Testing the largest local energy for a well between two plateaus

(a) A particle on the line has H = −d²/dx² + V with V = −2 tanh⁴x + (1/2) tanh³x + 20 tanh²x (ħ²/2m = 1). E₀ is its lowest energy. Put t = tanh x ∈ (−1, 1), so that t′ = 1 − t² and V = −2t⁴ + t³/2 + 20t², which tends to 35/2 on the left and 37/2 on the right. Let φ > 0 have −φ′/φ = W, where W = −4. Prove or refute the claim E₀ ≤ sup Hφ/φ.
(b) A particle on the line has H = −d²/dx² + V with V = −2 tanh⁴x + 2 tanh³x + 20 tanh²x (ħ²/2m = 1). Put t = tanh x ∈ (−1, 1), so that t′ = 1 − t² and V = −2t⁴ + 2t³ + 20t², which tends to 16 on the left and 20 on the right. Let φ > 0 have −φ′/φ = W, where W = 4t − 1/2. The rest is as in (a).
(c) A particle on the line has H = −d²/dx² + V with V = −2 tanh⁴x + 9 tanh³x + 20 tanh²x (ħ²/2m = 1). Put t = tanh x ∈ (−1, 1), so that t′ = 1 − t² and V = −2t⁴ + 9t³ + 20t², which tends to 9 on the left and 27 on the right. Let φ > 0 have −φ′/φ = W, where W = −3t/2 − 4. The rest is as in (a).

Bounds are rounded outwards (lower ones down, upper ones up). Gaps and percentages come from the rounded numbers as printed.

(a) The local energy is U = Hφ/φ = V + W′ − W². Here
  W′ = 0 and W² = 16
  U = −2t⁴ + t³/2 + 20t² − 16
  5/2 − U = 2t⁴ − t³/2 − 20t² + 37/2 = (1 − t)[(t + 1)[(t + 1)(5/2 − 2t) + 31/2] + 1/2] ≥ 0
so sup U ≤ 5/2 = 2.5. That would bound E₀ if φ were a trial state, but it is not normalizable.

The other half of Barta's inequality, E₀ ≥ inf U, holds for any other W too, and needs no decay. With W = at, U = −2t⁴ + t³/2 + (−a² − a + 20)t² + a, and inf U is largest near a = 3.71. For W = 11t/3,
  W′ = 11/3 − 11t²/3 and W² = 121t²/9
  U = −2t⁴ + t³/2 + 26t²/9 + 11/3
  U − 11/3 = −2t⁴ + t³/2 + 26t²/9 = t²(t + 1)(5/2 − 2t) + 7t²/18 ≥ 0
so E₀ ≥ 11/3 > 3.6666. That exceeds 5/2, so the claim is false.

Upper bound. Take ψ = χ = sech⁴x, so that ψ′/χ = −4t. Averaging over the normalized χ², (n + 8)⟨tⁿ⁺¹⟩ = n⟨tⁿ⁻¹⟩, so ⟨t²⟩ = 1/9, ⟨t³⟩ = 0 and ⟨t⁴⟩ = 1/33. Then
  kinetic = ⟨16t²⟩ = 16/9
  potential = ⟨−2t⁴ + t³/2 + 20t²⟩ = −2/33 + 20/9 = 214/99
and E₀ ≤ 16/9 + 214/99 = 130/33 < 3.9394.

So 3.6666 ≤ E₀ ≤ 3.9394, a gap of 6.9% of the zero-point energy. Numerically (uncertified) E₀ ≈ 3.93744. On the same scale the lower bound misses it by 6.9%, and the upper by 0.050%.

(b) Here
  W′ = 4 − 4t² and W² = 16t² − 4t + 1/4
  U = −2t⁴ + 2t³ + 4t + 15/4
  31/4 − U = 2t⁴ − 2t³ − 4t + 4 = (1 − t)[(1 − t)[2(t + 1/2)² + 3/2] + 2] ≥ 0
so sup U ≤ 31/4 = 7.75. As W runs from −9/2 to 7/2, φ decays and its energy is an average of U, and the claim is true.

With W = bt³ + at, U = −b²t⁶ − (2ab + 3b + 2)t⁴ + 2t³ + (−a² − a + 3b + 20)t² + a, and inf U is largest near a = 3.81 and b = −0.371. For W = 19t/5 − 2t³/5,
  W′ = 6t⁴/5 − 5t² + 19/5 and W² = 4t⁶/25 − 76t⁴/25 + 361t²/25
  U = −4t⁶/25 + 56t⁴/25 + 2t³ + 14t²/25 + 19/5
  U − 19/5 = −4t⁶/25 + 56t⁴/25 + 2t³ + 14t²/25 = (25/14)t²(t + 14/25)² + (4/25)t⁴(t + 1)(1 − t) + 103t⁴/350 ≥ 0
so E₀ ≥ 19/5 = 3.8.

Upper bound. Take ψ = χ = sech⁴x, so that ψ′/χ = −4t. Averaging over the normalized χ², (n + 8)⟨tⁿ⁺¹⟩ = n⟨tⁿ⁻¹⟩, so ⟨t²⟩ = 1/9, ⟨t³⟩ = 0 and ⟨t⁴⟩ = 1/33. Then
  kinetic = ⟨16t²⟩ = 16/9
  potential = ⟨−2t⁴ + 2t³ + 20t²⟩ = −2/33 + 20/9 = 214/99
and E₀ ≤ 16/9 + 214/99 = 130/33 < 3.940.

So 3.800 ≤ E₀ ≤ 3.940, a gap of 3.6% of the zero-point energy. Numerically (uncertified) E₀ ≈ 3.9311. On the same scale the lower bound misses it by 3.3%, and the upper bounds 7.750 and 3.940 by 97% and 0.23%.

(c) Here
  W′ = 3t²/2 − 3/2 and W² = 9t²/4 + 12t + 16
  U = −2t⁴ + 9t³ + 77t²/4 − 12t − 35/2
  11/4 − U = 2t⁴ − 9t³ − 77t²/4 + 12t + 81/4 = (t + 1)[(1 − t)[(t + 1)(11 − 2t) + 25/4] + 3] ≥ 0
so sup U ≤ 11/4 = 2.75. That would bound E₀ if φ were a trial state, but it is not normalizable.

With W = bt³ + at, U = −b²t⁶ − (2ab + 3b + 2)t⁴ + 9t³ + (−a² − a + 3b + 20)t² + a, and inf U is largest near a = 3.30 and b = −1.10. For W = 10t/3 − 4t³/3,
  W′ = 4t⁴ − 22t²/3 + 10/3 and W² = 16t⁶/9 − 80t⁴/9 + 100t²/9
  U = −16t⁶/9 + 98t⁴/9 + 9t³ + 14t²/9 + 10/3
  U − 16/5 = −16t⁶/9 + 98t⁴/9 + 9t³ + 14t²/9 + 2/15 = (t + 1/2)²[(3/2)(t − 1/3)² + t²(t + 1)(32/9 − 16t/9) + 9t²/2] + (t/12 + 11/120) ≥ 0
so E₀ ≥ 16/5 = 3.2. That exceeds 11/4, so the claim is false.

Upper bound. Take ψ = χ = e^(−x/2) (sech x)^(7/2), so that ψ′/χ = −7t/2 − 1/2. Averaging over the normalized χ², (n + 7)⟨tⁿ⁺¹⟩ = n⟨tⁿ⁻¹⟩ − ⟨tⁿ⟩, so ⟨t⟩ = −1/7, ⟨t²⟩ = 1/7, ⟨t³⟩ = −1/21 and ⟨t⁴⟩ = 1/21. Then
  kinetic = ⟨49t²/4 + 7t/2 + 1/4⟩ = 7/4 − 1/2 + 1/4 = 3/2
  potential = ⟨−2t⁴ + 9t³ + 20t²⟩ = −2/21 − 3/7 + 20/7 = 7/3
and E₀ ≤ 3/2 + 7/3 = 23/6 < 3.834.

So 3.200 ≤ E₀ ≤ 3.834, a gap of 17% of the zero-point energy. Numerically (uncertified) E₀ ≈ 3.7872. On the same scale the lower bound misses it by 16%, and the upper by 1.2%.